A strict-correlation bound on the ground state of three electrons hopping on 8 sites of a Lieb lattice

A finite lattice model has three spin-½ electrons, at most two per site. The sites are A (1,0), B (1,1), C (2,1), D (3,1), E (1,2), F (0,3), G (1,3), H (2,3):

    A
    B C D
    E
  F G H

The softened Coulomb pair energy 120/√(r² + 2) is rounded to w = 69, 60, 49, 45, 38, 36, 35, 31 at squared distances r² = 1, 2, 4, 5, 8, 9, 10, 13. A pair on one site has w = 85. With n_i counting the particles on site i, the Hamiltonian is Ĥ = T + W, where W is the total repulsion and T hops with amplitude −t = −10 along the bonds AB, BC, BE, CD, EG, FG, GH. E₀ is its lowest eigenvalue.

Bounds are rounded outwards (lower ones down, upper ones up). Gaps come from the printed numbers.

The pair energies are
   A  B  C  D  E  F  G  H
A 85 69 60 45 49 35 36 35
B    85 69 49 69 45 49 45
C       85 69 60 38 45 49
D          85 45 31 38 45
E             85 60 69 60
F                85 69 49
G                   85 69
H                      85

Upper bounds. Without hopping, the best configuration (list of occupied sites) is ADF, with repulsion 45 + 35 + 31 = 111, so E₀ ≤ 111. A trial vector from diagonalizing 224 states of least |S_z| gives E₀ ≤ 90.74, with ⟨n⟩ = A 0.66, B 0.29, C 0.18, D 0.83, E 0.05, F 0.50, G 0.40, H 0.08 (rounding makes them total 2.99). Gaps are relative to the 20.26 that hopping gains.

Lower bounds. For any potential u, Ĥ = (T + Σ u_i n_i) + (W − Σ u_i n_i). The first part describes free fermions, and is at least the sum of its lowest filled levels, which are rounded down here. The second is classical, and is at least its minimum over the 112 configurations.
1. Take u = 0. The filled levels sum to −2·20.43 − 15.21 = −56.07. The classical minimum is 111, at ADF. So E₀ ≥ 54.93 (gap 177%).
2. Take the mean field of the trial occupations, Σ_{j≠i} w_ij ⟨n_j⟩ + 42.5⟨n_i⟩, rounded and shifted: u = (9, 36, 44, 4, 41, 0, 14, 17). The filled levels sum to −2·6.91 + 1.32 = −12.50. The classical minimum is 163 − 97 = 66, at BCH. So E₀ ≥ 53.50 (gap 184%).
3. Maximize over u, which is Kohn–Sham theory with the strictly correlated functional, and round: u = (2, 19, 22, 0, 30, 4, 15, 8). The filled levels sum to −2·6.48 − 5.12 = −18.08. The classical minimum is 141 − 39 = 102, at ACG (tied with ADG, BDF, BDG, CEF, CFH and DEF). So E₀ ≥ 83.92 (gap 34%).

Before u is rounded, mixtures of the free ground states and of the classical minima share one density, A 0.39, B 0.28, C 0.25, D 0.75, E 0.09, F 0.50, G 0.50, H 0.25 (uncertified; rounding makes them total 3.01). The determinant of the filled levels is itself a trial state, with energy at most 102.8. The gap of 6.82 has two sources: the trial vector lies 3.63 above step 3's sum of levels and 3.19 above its classical minimum. Eight of the vector's likeliest configurations are
configuration | repulsion W | Σu | W − Σu above its minimum | probability
ADF | 45 + 35 + 31 = 111 | 6 | 3 | 0.264
ADG | 45 + 36 + 38 = 119 | 17 | 0 | 0.226
BDF | 49 + 45 + 31 = 125 | 23 | 0 | 0.120
BDG | 49 + 49 + 38 = 136 | 34 | 0 | 0.085
ACF | 60 + 35 + 38 = 133 | 28 | 3 | 0.049
ADH | 45 + 35 + 45 = 125 | 10 | 13 | 0.042
ACG | 60 + 36 + 45 = 141 | 39 | 0 | 0.042
BCF | 69 + 45 + 38 = 152 | 45 | 5 | 0.021

Changing the hopping, with u optimized anew and each gap relative to that hopping's gain:
t | E₀ ≥, with u = 0 | E₀ ≥, best u | E₀ ≤ | gap
1 | 105.3 | 110.7476 | 110.7587 | 4.6%
5 | 82.9 | 103.56 | 105.29 | 30%
10 | 54.9 | 83.92 | 90.74 | 34%
15 | 26.9 | 60.40 | 70.50 | 25%
50 | −169.3 | −127.86 | −114.54 | 5.9%
100 | −449.5 | −406.14 | −392.64 | 2.7%